Effective mass along ∇y from the ground state's density, in a rectangular lattice with plane group p2gg

In the infinite continuum, H = −∇² + (∇²√ρ)/√ρ has ground state √ρ, where

ρ = 1 + 0.9 C₁ + 0.2 C₂ + 0.6 C₃
C₁ = cos x cos y
C₂ = cos 2x
C₃ = sin 2x sin y

The coordinates are the phases of the reciprocal basis vectors, in which ∇² = ∂x² + 1.5∂y². For small k along ∇y the lowest band is φ|k|². Bound φ = m/m*, which is also a mean-field condensate's superfluid fraction at this density.

Bounds are rounded outwards (lower ones down, upper ones up). Percentages come from the printed numbers.

For periodic u, the state √ρ exp(iκ(y + u)) has energy κ²J, where J = ⟨ρ|∇(y + u)|²⟩ is a mean over the cell. The best u is exact to order κ², so φ = min J/1.5. Subdividing the cell proves 0.12 ≤ ρ ≤ 2.11, so φ ≥ 0.12. By Cauchy–Schwarz, any conserved current also gives a lower bound. A uniform one gives φ ≥ 1/⟨1/ρ⟩ ≥ 0.63, and straight streamlines (Leggett) the mean of each line's harmonic mean, φ ≥ 0.65. At fixed y, ρ averages to 1, so no u(y) improves on φ ≤ 1.

Any u has a residual r = ∇·ρ∇(y + u), and correcting it would lower J by exactly ⟨r (−∇·ρ∇)⁻¹ r⟩. Replacing ρ there by its extremes puts the minimum between J − R/0.12 and J − R/2.11, where R = ⟨r (−∇²)⁻¹ r⟩. These eleven waves are needed, with −∇²f = tf:

wave | t | mean square
f₁ = cos x sin y | 2.5 | 1/4
f₂ = sin 2x cos y | 5.5 | 1/4
f₃ = sin x | 1 | 1/2
f₄ = sin 2y | 6 | 1/2
f₅ = sin x cos 2y | 7 | 1/4
f₆ = sin 3x | 9 | 1/2
f₇ = cos 2x sin 2y | 10 | 1/4
f₈ = cos 3x sin y | 10.5 | 1/4
f₉ = sin 3x cos 2y | 15 | 1/4
f₁₀ = sin 4x cos y | 17.5 | 1/4
f₁₁ = cos 4x sin 2y | 22 | 1/4

∇y·∇C₁ = −1.5 f₁, ∇y·∇C₂ = 0 and ∇y·∇C₃ = 1.5 f₂. So u = 0 has r = −1.35 f₁ + 0.9 f₂ and R = 1.35²×(1/4)/2.5 + 0.9²×(1/4)/5.5 ≈ 0.2191, giving −0.22 ≤ φ ≤ 0.94, which gains nothing from below. Next vary u in f₁ and f₂.

−∇·(C₁∇f₁) = (3/4) f₄ + (5/4) f₇
−∇·(C₂∇f₁) = (1/4) f₁ + (9/4) f₈
−∇·(C₃∇f₁) = −(1/4) f₃ − (1/2) f₅ + (3/4) f₆ − (3/2) f₉
−∇·(C₁∇f₂) = (1/2) f₃ + (5/4) f₅ + (3/2) f₆ + (9/4) f₉
−∇·(C₂∇f₂) = (19/4) f₁₀
−∇·(C₃∇f₂) = (3/4) f₄ − (11/4) f₁₁

With coefficients c₁ and c₂, J = 1.5 + 0.675 c₁ − 0.45 c₂ + 0.6375 c₁² + 1.375 c₂². Near its minimum, u = −0.53 f₁ + 0.16 f₂ has J ≈ 1.285 and
r = 0.0015 f₁ + 0.02 f₂ − 0.1515 f₃ + 0.28575 f₄ − 0.339 f₅ + 0.0225 f₆ + 0.59625 f₇ + 0.2385 f₈ − 0.801 f₉ − 0.152 f₁₀ + 0.264 f₁₁.
Then R ≈ 0.0445 (its largest parts being 26% from f₃, 24% from f₉ and 20% from f₇), so 0.60 ≤ φ ≤ 0.85. The best u has the symmetry of ∇y·∇ρ, and all such waves up to a cutoff give:

symmetrized waves in u | J/1.5 ≤ | φ ≥ | φ ≤ | width/(1 − φ) | time
3 with t ≤ 5.5 | 0.85 | 0.64 | 0.84 | 108% | 0.9 ms
7 with t ≤ 10 | 0.834 | 0.727 | 0.828 | 55% | 0.9 ms
17 with t ≤ 25 | 0.820 | 0.797 | 0.819 | 12% | 0.8 ms
38 with t ≤ 58 | 0.8158 | 0.8130 | 0.8157 | 1.5% | 1 ms
84 with t ≤ 130.5 | 0.81521 | 0.81505 | 0.81520 | 0.081% | 1 ms
185 with t ≤ 290.5 | 0.8151706 | 0.8151679 | 0.8151704 | 0.0014% | 3 ms

So 1.2267373 ≤ m*/m ≤ 1.2267412. Second order in ρ − 1 gives 1 − 0.2191/1.5, which is provably too high, by about 21% of 1 − φ. Along ∇x, φ lies in [0.816, 0.817], so that direction is lighter.

Changing the modulation gives:

ρ | second order | certified φ
1 + 0.45 C₁ + 0.1 C₂ + 0.3 C₃ | 0.963 | [0.961, 0.962]
1 − 0.45 C₁ − 0.1 C₂ − 0.3 C₃ | 0.963 | [0.960, 0.961]
1 + 0.2 C₂ + 0.6 C₃ | 0.975 | [0.974, 0.975]
1 + 0.9 C₁ + 0.6 C₃ | 0.854 | [0.796, 0.797]
1 + 0.9 C₁ + 0.2 C₂ | 0.879 | [0.864, 0.865]